⁵⁵Ca in the f7/2–p3/2–p1/2–f5/2 shell model with a surface delta force, spin 1/2

⁵⁵Ca is modelled as 15 neutrons outside an inert ⁴⁰Ca core, in the finite basis of the orbits 0f7/2, 1p3/2, 1p1/2 and 0f5/2 at ε = 0, 2.1, 4 and 6.5 MeV. They interact only through the surface delta force −4πA δ(Ω₁₂), with all radial integrals set to 1 and A = 0.4 MeV. Bound E, the lowest of the 107 levels with spin I = 1/2.

After allowing for any numerical error, bounds are rounded outwards (lower ones down, upper ones up). Gaps come from the printed numbers, and each set of other percentages is rounded to sum to 100%, counting any unlisted rest.

Some diagonal elements of the interaction V, in MeV:
p3/2–p3/2, J = 0, 2: −0.80, −0.16
p3/2–p1/2, J = 1, 2: 0, −0.32
p3/2–f5/2, J = 1…4: 0, −0.14, 0, −0.46
p1/2–p1/2, J = 0: −0.40
p1/2–f5/2, J = 2, 3: −0.48, 0
f5/2–f5/2, J = 0, 2, 4: −1.20, −0.27, −0.11
Between J = 0 pairs in f7/2, p3/2, p1/2, f5/2, V ≈ [−1.60, −1.13, −0.80, −1.39; −1.13, −0.80, −0.57, −0.98; −0.80, −0.57, −0.40, −0.69; −1.39, −0.98, −0.69, −1.20].

Average over all determinants of (f7/2)⁸ (p3/2)⁴ (p1/2)² (f5/2)¹. Pair counts times means of the unrounded V are 28·(−0.2286) for f7/2–f7/2, 32·(−0.2000) for f7/2–p3/2, 16·(−0.2000) for f7/2–p1/2, 8·(−0.2000) for f7/2–f5/2, 6·(−0.2667) for p3/2–p3/2, 8·(−0.2000) for p3/2–p1/2, 4·(−0.2000) for p3/2–f5/2, 1·(−0.4000) for p1/2–p1/2 and 2·(−0.2000) for p1/2–f5/2. With Σε = 22.9, this centroid, taken without regard to spin, is 0.50.

H is the sum over 105 pairs of V + (ε₁ + ε₂)/14, whose lowest eigenvalues are at least −3.641 (J = 0), −2.307 (J = 2), −1.221 (J = 4) and −0.323 (J = 6). So E ≥ 105·(−3.641) ≥ −382.31. By Sasaki's bound one pair state holds at most (15 − 1)/2 = 7 pairs, so filling the multiplets gives E ≥ 7·(−3.641) + 35·(−2.307) + 63·(−1.221) ≥ −183.16.

Minimizing ⟨H⟩ over two-body density matrices that obey necessary conditions gives a lower bound. Coupled to good angular momentum, the matrix has 94 entries, with ⟨I²⟩ = 3/4. D, Q and G require ⟨O†O⟩ ≥ 0 for O = aa, a†a† and a†a, and T1 and T2 require ⟨O†O + OO†⟩ ≥ 0 for a†a†a† and a†a†a, in blocks labelled by the rank of O. Where a row's optimum clearly violates a block not yet imposed, one is named.
conditions | blocks, largest size | E ≥ | gap | violated eigenvalue | time
D | 7, 8 | −214.66 | 5405% | G(1): −11 | 40 ms
DQ | 14, 8 | −10.94 | 312% | G(1): −0.93 | 70 ms
DG | 15, 13 | −1.84 | 84% | Q(0): −0.32 | 0.1 s
DQG | 22, 13 | −0.89 | 61% | T1(3/2): −0.021 | 0.1 s
+T1 | 31, 28 | −0.78 | 58% | T2(7/2): −0.013 | 0.2 s
+T2 | 41, 89 | −0.62 | 54% | – | 3 s
From above, diagonalization (1,651 states, 0.5 s) gives 1.53. So −0.62 ≤ E ≤ 1.53 MeV, with the lower bound from the +T2 row, whose own certificate isn't printed. Gaps to that upper bound are shares of 4.00 MeV, the depth of V's lowest eigenvalue.

In the trial state, the DQG certificate's squares make up its gap of 2.42 MeV (G 77%, Q 21%, D 2%). Of its 8 G blocks, these matter most. Listed, from unrounded values, are the lowest eigenvalue at the DQ optimum, the MeV lost if the block is dropped, its squares' value in the trial state, and the main transitions in its leading square.
block | eigenvalue | loss | value | transitions
(1) | −0.93 | 0.67 | 0.57 | 70% f5/2→f7/2, 10% p1/2→p3/2, 6% f7/2→f7/2
(3) | −0.87 | 0.25 | 1.01 | 34% p1/2→f7/2, 18% f7/2→f7/2, 15% p3/2→f7/2
(2) | −0.87 | 0.12 | 0.24 | 39% f5/2→f7/2, 22% f5/2→p3/2, 11% f5/2→p1/2
(4) | −0.55 | 0.058 | 0.02 | 63% f5/2→f7/2, 30% f5/2→p3/2, 4% p1/2→f7/2
(5) | −0.80 | 0.013 | 0.03 | 50% p3/2→f7/2, 31% f7/2→f7/2, 18% f7/2→p3/2

The orbits' occupations (uncertified), and the number of pairs in the fullest J = 0 state:
optimum | f7/2 | p3/2 | p1/2 | f5/2 | pairs
DQ | 6.82 | 3.46 | 1.38 | 3.34 | 7.15
DQG | 7.92 | 3.92 | 1.91 | 1.24 | 1.21
+T1 | 7.88 | 3.91 | 1.84 | 1.37 | 1.30
+T2 | 7.89 | 3.90 | 1.77 | 1.44 | 1.35
diagonalization | 7.94 | 3.92 | 1.03 | 2.11 | 1.21

The lowest level of each of these spins, with the same H, has these two lower bounds and upper bound:
I | DQG | +T2 | E ≤
1/2 | −0.89 | −0.62 | 1.53
3/2 | −0.74 | −0.54 | 2.21
5/2 | −0.46 | −0.23 | −0.06
7/2 | 0.01 | 0.46 | 2.40
9/2 | 0.79 | 1.44 | 3.12
11/2 | 1.84 | 2.70 | 4.57
13/2 | 3.13 | 4.25 | 6.77
These figures can't order I = 1/2 or 3/2 against I = 5/2. Above the I = 5/2 level, I = 7/2 lies at 0.52 to 2.63, I = 9/2 lies at 1.50 to 3.35 and I = 11/2 lies at 2.76 to 4.80 MeV, and I = 13/2 lies above it too.